A particle in a polyomino of 13 squares with one partition

· A B · · ·
C D E F G ·
H I J K L M

A to M are unit squares. A wall of zero thickness stands between E and J. Bound the lowest eigenvalue λ of the continuum −∇² in the lettered region, with ψ = 0 on its walls. Is the five-point finite-difference eigenvalue a bound here?

Bounds are rounded outwards (lower ones down, upper ones up). Gaps and percentages come from the printed bounds.

Enlarging the region lowers λ, so the enclosing 6×3 box gives λ ≥ π²(1/36 + 1/9) ≥ 1.370. Rounding it into a disc of the same area 13 also lowers it (Faber–Krahn), so λ ≥ 2.4048²π/13 ≥ 1.397. Along a wall-to-wall chord of length ℓ, the kinetic energy is at least π²/ℓ² per unit probability. Summed over the axis-parallel chords through a point, 1/ℓ² is 1/36 + 1/9 = 5/36 in I; 1/25 + 1/9 = 34/225 in D; 1/36 + 1/4 = 5/18 in H, K and L; 1/25 + 1/4 = 29/100 in C, E, F and G; 1/9 + 1/4 = 13/36 in A; 1/4 + 1/4 = 1/2 in B; and no less in J and M. So λ ≥ 5π²/36 ≥ 1.370.

The inscribed 2×2 rectangle ABDE gives λ ≤ π²/2 ≤ 4.935. A better trial state mixes the normalized ground states of four rectangles, each extended by zero: u₁ on ABDE (2×2, level 4.935), u₂ on CDHI (2×2, level 4.935), u₃ on CDEFG (5×1, level 10.27) and u₄ on ADI (1×3, level 10.97). Where they overlap, (∫uᵢuⱼ, ∫∇uᵢ·∇uⱼ) is (0.101, −0.500) for u₁u₂; (0.442, 1.27) for u₁u₃; (0.486, 1.74) for u₁u₄ and u₂u₄; (0.273, 0.784) for u₂u₃; (0.326, 0.488) for u₃u₄. These are rounded to the safe side, and ψ = 10u₁ + 10u₂ + u₃ + u₄ has ∫ψ² ≥ 256.592 and ∫|∇ψ|² ≤ 1019.896, so λ ≤ 3.975.

Hersch's method gives each shared edge its own number p, and adds p∫ψ² over that edge to the energy on one side and −p∫ψ² on the other, which changes nothing in total. Each square then separates into intervals with these Robin coefficients at their ends (∞ at walls), and λ is at least the lowest square's level. The table gives each interval's two coefficients and its ground state, with rounded constants and coordinates measured within the square, and adds up the exact levels, each rounded down.

square | x ends: ground state | y ends: ground state | level ≥
A | (∞, 0.1): sin(1.63x) | (−0.9, ∞): sin(0.542(1−y)) | 2.663 + 0.294 = 2.957
B | (−0.1, ∞): sin(1.50(1−x)) | (−0.7, ∞): sin(0.921(1−y)) | 2.263 + 0.847 = 3.110
C | (∞, −1.1): sinh(0.553x) | (0.4, ∞): sin(1.79(1−y)) | −0.307 + 3.206 = 2.899
D | (1.1, 0.8): cos(1.27x − 0.71) | (0.6, 0.9): cos(1.15y − 0.48) | 1.621 + 1.315 = 2.936
E | (−0.8, 0.7): cosh(0.826(1−x) + 1.2) | (∞, 0.7): sin(1.92y) | −0.682 + 3.687 = 3.005
F | (−0.7, 0.6): cosh(0.733(1−x) + 1.2) | (0.6, ∞): sin(1.88(1−y)) | −0.538 + 3.533 = 2.995
G | (−0.6, ∞): sin(1.05(1−x)) | (−0.3, ∞): sin(1.35(1−y)) | 1.108 + 1.829 = 2.937
H | (∞, −0.5): sin(1.17x) | (∞, −0.4): sin(1.26y) | 1.358 + 1.598 = 2.956
I | (0.5, 2.5): sin(1.40(1−x) + 0.51) | (∞, −0.6): sin(1.05y) | 1.966 + 1.108 = 3.074
J | (−2.5, −1.8): cosh(2.64(1−x) − 0.83) | (∞, ∞): sin(πy) | −6.964 + 9.869 = 2.905
K | (1.8, 0.7): cos(1.38x − 0.92) | (∞, −0.6): sin(1.05y) | 1.914 + 1.108 = 3.022
L | (−0.7, 2.6): sin(0.221(1−x) + 0.085) | (∞, 0.3): sin(1.74y) | 0.048 + 3.032 = 3.080
M | (−2.6, ∞): sinh(2.57(1−x)) | (∞, ∞): sin(πy) | −6.604 + 9.869 = 3.265

Hence λ ≥ 2.899, set by C. Subdividing tightens this. Each row below uses the optimal p on its grid for the lower bound, and Rayleigh–Ritz with piecewise biquadratic functions for the upper one. Graded parts grow as 1:3:5:… from both ends.

parts per side | numbers p | functions | lower | upper | gap/upper | time
1 | 16 | 32 | 2.982 | 3.604 | 17% | 10 ms
2 equal | 84 | 168 | 3.181 | 3.537 | 10% | 30 ms
4 equal | 376 | 752 | 3.318 | 3.501 | 5.2% | 50 ms
8 equal | 1584 | 3168 | 3.394 | 3.485 | 2.6% | 0.2 s
8 graded | 1584 | 3168 | 3.429 | 3.473 | 1.3% | 0.2 s
16 graded | 6496 | 12992 | 3.456 | 3.470 | 0.40% | 1.4 s

The certificate's 2.899 closes 72% of the gap between Faber–Krahn's 1.397 and the upper bound 3.470.

On a box, the five-point Laplacian always underestimates λ. On this region it gives, in floating point:

spacing | inner points | eigenvalue | verdict
1/2 | 32 | 3.792 | too high
1/3 | 87 | 3.700 | too high
1/4 | 168 | 3.646 | too high
1/6 | 408 | 3.588 | too high
1/8 | 752 | 3.558 | too high
1/12 | 1752 | 3.528 | too high
1/16 | 3168 | 3.512 | too high
1/24 | 7248 | 3.497 | too high

So it is not a lower bound here.